The transverse-field Ising model on a square bipyramid, at Γ = 1

With Pauli matrices on 6 sites, H = C − Γ Σ Xᵢ and C = Σ J ZᵢZⱼ over 12 bonds:
J = 2 on 1–4, 1–6, 2–3, 2–5, 3–6, 4–5
J = 1 on 3–5, 4–6
J = −1 on 1–2, 1–5, 2–6, 3–4
Bound the lowest energy E₀.

Bounds are rounded outwards (lower ones down, upper ones up), and the values g(b) are rounded down before they are summed. Errors come from the printed bounds.

C is least, −10, in 4 configurations, such as {3,4} down, which frustrates 1–6, 2–5. So −10 − 6×1 = −16 ≤ E₀ ≤ −10. Give each site half of its bonds' energy, of size at most ½Σ|J|. Xᵢ anticommutes with that, so E₀ ≥ −6×√(1² + 3²) ≥ −18.974. That ignores frustration. Sharing out only 0.2C, and bounding the rest by C's minimum, E₀ ≥ −0.8×10 − 6×√(1² + 0.6²) ≥ −14.998.

No off-diagonal element is positive, so E₀ ≥ min Hψ/ψ over configurations, for any ψ > 0 (Barta). Take ψ = r^(C/2) with r = 0.724. If flipping site i raises C by 2bᵢ, then Hψ/ψ = Σ g(bᵢ) with g(b) = −b/2 − 0.724ᵇ, which is at least −3.145 at b = 6, −2.275 at 4, −1.525 at 2, −1 at 0, −0.908 at −2, −1.64 at −4, −3.944 at −6. The worst configuration at each value of C:
C | configurations | down spins of the worst | Hψ/ψ
−10 | 4 | {3,4} | 2g(6) + 4g(2) ≥ −12.39
−6 | 14 | {1,3,4} | 2g(6) + g(2) + 2g(0) + g(−2) ≥ −10.723
−2 | 14 | {3,5} | g(6) + 2g(2) + g(0) + g(−2) + g(−4) ≥ −9.743
2 | 14 | {3} | g(4) + g(2) + g(0) + 2g(−2) + g(−6) ≥ −10.56
6 | 14 | {2,5} | g(2) + 2g(0) + g(−2) + 2g(−6) ≥ −12.321
10 | 4 | {2,3,5} | 4g(−2) + 2g(−6) ≥ −11.52
So Barta's bound is E₀ ≥ −12.39.

The eigenvector certifies −11.41260 ≤ E₀ ≤ −11.41259. It has mean X ≈ 0.49, and weight ≈ 0.70 on the 4 minima of C. Optimized Barta and Rayleigh bounds, with sizes counted after symmetry, and errors from that upper end relative to the 1.41259 that it gains below −10:
  log ψ ∝ C (1 parameter): −12.381 (69%) and −11.253 (11%)
  a weight per bond (7 parameters): −11.587 (12%) and −11.4073 (0.37%)
  + ZᵢZⱼ at distance 2 (9 parameters): −11.580 (12%) and −11.4074 (0.37%)
  + any function of each bᵢ (16 parameters): −11.4187 (0.43%) and −11.41228 (0.022%)
Minimizing ⟨H⟩ subject only to ⟨O†O⟩ ≥ 0 needs no enumeration. It gives −12.252 (59%; 30 moments) with O spanned by 1 and single Paulis, −11.972 (40%; 63 moments) with bond ZZ too and −11.41260 (<0.01%; 271 moments, 0.1 s) with all bond strings.

The two simple lower bounds at other fields, each retuned, with wC shared out among the sites and the rest bounded by C's minimum:
Γ | w | anticommutation ≥ | r | Barta ≥ | E₀ ≤
0.25 | 0.05 | −11.25 | 0.57 | −10.35 | −10.07
3 | 0.65 | −24.97 | 0.8587 | −21.26 | −20.36
10 | 1 | −62.65 | 0.9517 | −61.09 | −60.74